Lehmann's bounds on three ¹A₁′ levels of LiH₅⁶⁺ (centred trigonal bipyramid, R = 1.5 bohr)

Two electrons move in the continuum around fixed nuclei: H(1) and H(2) are the poles of a trigonal bipyramid and H(3), H(4) and H(5) its equator, all at a distance R from Li at its centre, where R = 1.5. In atomic units Ĥ = h₁ + h₂ + 1/r₁₂, with h = −∇²/2 − 3/r_Li − 1/r_H(1) − 1/r_H(2) − 1/r_H(3) − 1/r_H(4) − 1/r_H(5). Energies omit the nuclear repulsion, 5·3/1.5 + 6·1/2.1213 + 3·1/2.5981 + 1/3 ≈ 14.316. The point group is D3h, with Li at (0, 0, 0), H(1) at (0, 0, 1.50) and H(3) at (1.50, 0, 0) and the others placed by symmetry. In the sector ¹A₁′ (totally symmetric), the levels are E₀ ≤ E₁ ≤ …, with each multiplet counted once. Enclose the lowest few together.

Energy bounds are rounded outwards (lower ones and ρ down, upper ones up), and certified gaps are rounded up. Heights above E₀ and their percentages come from the printed bounds.

The states of h below −1.61 are counted by the eigenvalues above 1 of its Birman–Schwinger kernel. Expanding that in 1710 Sturmians, with a bound on the rest, shows that eigenvalue number 27 is at most 0.975, so there are only 26: 6×a₁′ + 3×a₂″ + 5×e′ + 3×e″ + a₂′. Gaussian orbitals |i⟩ approximate those, and a₂″ + 2×e′ + 3×a₁′ + e″ more, marked °, allow for correlation. Bounds on their residuals prove h ≥ Σ eᵢ|i⟩⟨i| − 1.61(1 − P), where P projects on all 36. These are the main ones used below, with their radius about the centre of charge, their mean inverse distance from each kind of centre (which shows where they sit) and their e:

orbital | √⟨r²⟩ | ⟨1/r_Li⟩ | ⟨1/r_H(1)⟩ | ⟨1/r_H(3)⟩ | e
1a₁′ | 0.576 | 3.00 | 0.67 | 0.67 | −7.838
2a₁′ | 1.58 | 1.07 | 0.67 | 0.63 | −4.066
3a₁′ | 1.8 | 0.65 | 0.81 | 0.61 | −3.281
4a₁′ | 2.8 | 0.61 | 0.41 | 0.40 | −2.225
5a₁′ | 2.5 | 0.48 | 0.40 | 0.52 | −1.972
6a₁′ | 3.3 | 0.39 | 0.41 | 0.35 | −1.770
7a₁′° | 2.1 | 2.14 | 0.60 | 0.60 | −1.049

Without repulsion a configuration has its bare energy, the sum of its e. A state with an electron outside P is only known to lie above −7.838 − 1.61 = −9.448, a ceiling on every bound from these orbitals. Bazley's projection restores part of the repulsion: by Cauchy–Schwarz, 1/r₁₂ is at least the operator that is (Q r₁₂ Q)⁻¹ on a set Q of configurations and 0 elsewhere, so that replacement lowers every level.

Alone in Q, a configuration is lifted by 1/⟨r₁₂⟩, which is less than its true ⟨1/r₁₂⟩, while the others stay at their bare energies. The lowest few are:

sector | configuration | bare | ⟨r₁₂⟩ | bare + 1/⟨r₁₂⟩ | ⟨1/r₁₂⟩
¹A₁′ | (1a₁′)² | −7.838 − 7.838 = −15.676 | 0.7275 | −14.30 | 1.88
¹A₁′ | 1a₁′ 2a₁′ | −7.838 − 4.066 = −11.904 | 1.545 | −11.26 | 0.955
¹A₁′ | 1a₁′ 3a₁′ | −7.838 − 3.281 = −11.119 | 1.763 | −10.55 | 0.655
¹A₁′ | 1a₁′ 4a₁′ | −7.838 − 2.225 = −10.063 | 2.706 | −9.69 | 0.544
¹A₁′ | 1a₁′ 5a₁′ | −7.838 − 1.972 = −9.810 | 2.393 | −9.39 | 0.480
¹A₁′ | 1a₁′ 6a₁′ | −7.838 − 1.770 = −9.608 | 3.156 | −9.29 | 0.392
¹A₁′ | 1a₁′ 7a₁′° | −7.838 − 1.049 = −8.887 | 1.743 | −8.31 | 1.27

That projection supplies a ρ ≤ Eₙ. Take the lowest n Ritz functions ψ of K correlated Gaussians, with upper bounds λ and residuals r = (Ĥ − λ)ψ. If their matrix of (Ĥ − x)(Ĥ − ρ) has k negative eigenvalues, then at least k levels lie between x and ρ, so Eₙ₋ₖ > x. That is Lehmann's bound. Even with half its kinetic energy, h is certified to stay above −14.1. So with T the electrons' kinetic energy and any s > 0, Ĥ + c ≥ (T + s)/2 for c = 28.2 + s/2. Dividing the product by Ĥ + c gives a weighted bound, in which (ρ + c)μ takes the place of ‖r‖² when x is near λ, for a certified μ ≥ 2⟨r|(T + s)⁻¹|r⟩. For comparison, "one by one" estimates the gap from applying that to single functions from the top down, each taking as its ρ the better of the result for the level above and Bazley's bound on it.

¹A₁′ has 9·10/2 (a₁′⊗a₁′) + 4·5/2 (a₂″⊗a₂″) + 7·8/2 (e′⊗e′) + 4·5/2 (e″⊗e″) + 1·2/2 (a₂′⊗a₂′) = 94 configurations. With Q made from the lowest orbitals:

orbitals | size of Q | E₀ ≥ | E₁ ≥ | E₂ ≥ | E₃ ≥
1 | 1 | −14.302 | −11.904 | −11.119 | −10.063
2 | 2 | −14.298 | −11.904 | −11.119 | −10.063
4 | 3 | −14.289 | −11.904 | −11.119 | −10.063
5 | 5 | −14.226 | −11.182 | −11.119 | −10.063
8 | 10 | −14.225 | −11.182 | −10.544 | −10.063
13 | 16 | −14.216 | −11.180 | −10.544 | −10.063
18 | 32 | −14.199 | −11.145 | −10.540 | −9.653
26 | 49 | −14.198 | −11.144 | −10.527 | −9.653
30 | 66 | −14.130 | −11.096 | −10.525 | −9.610
36 | 94 | −14.090 | −11.065 | −10.512 | −9.594

Take n = 3, ρ = −9.594, s = 10 and c = 33.2. In brackets is each Ritz value's gap to its weighted lower bound, with both rounded outwards:

K | λ₀ | λ₁ | λ₂ | seconds
3 | −13.231 (17.759) | −10.073 (16.447) | −9.692 (8.630) | 0.2
6 | −13.783 (4.174) | −10.762 (5.744) | −10.257 (4.985) | 0.5
12 | −13.907 (0.385) | −10.933 (2.084) | −10.420 (2.190) | 1.2
24 | −13.937 (0.073) | −10.983 (0.509) | −10.468 (0.714) | 3.8
48 | −13.942 (0.014) | −10.993 (0.062) | −10.485 (0.120) | 15
96 | −13.9436 (0.0018) | −10.9951 (0.0101) | −10.487 (0.021) | 63

At K = 96, the certified gaps compare with the estimates from the matrix's diagonal alone:

level | ‖r‖²/(ρ − λ) | unweighted gap | μ(ρ + c)/(ρ − λ) | weighted gap | one by one
E₀ | 2.05/4.3496 ≈ 0.47 | 0.48 | 0.000310·23.606/4.3496 ≈ 0.0017 | 0.0018 | 0.0024
E₁ | 2.38/1.4011 ≈ 1.7 | 2.4 | 0.000591·23.606/1.4011 ≈ 0.010 | 0.0101 | 0.028
E₂ | 2.55/0.893 ≈ 2.9 | 2.3 | 0.000779·23.606/0.893 ≈ 0.021 | 0.021 | 0.021

level | leading configurations (uncertified) | best enclosure | height above E₀
E₀ | (1a₁′)² 97% | [−13.9454, −13.9436] | —
E₁ | 1a₁′ 2a₁′ 93% | [−11.0052, −10.9951] | [2.9384, 2.9503] (±0.20%)
E₂ | 1a₁′ 3a₁′ 98% | [−10.508, −10.487] | [3.4356, 3.4584] (±0.33%)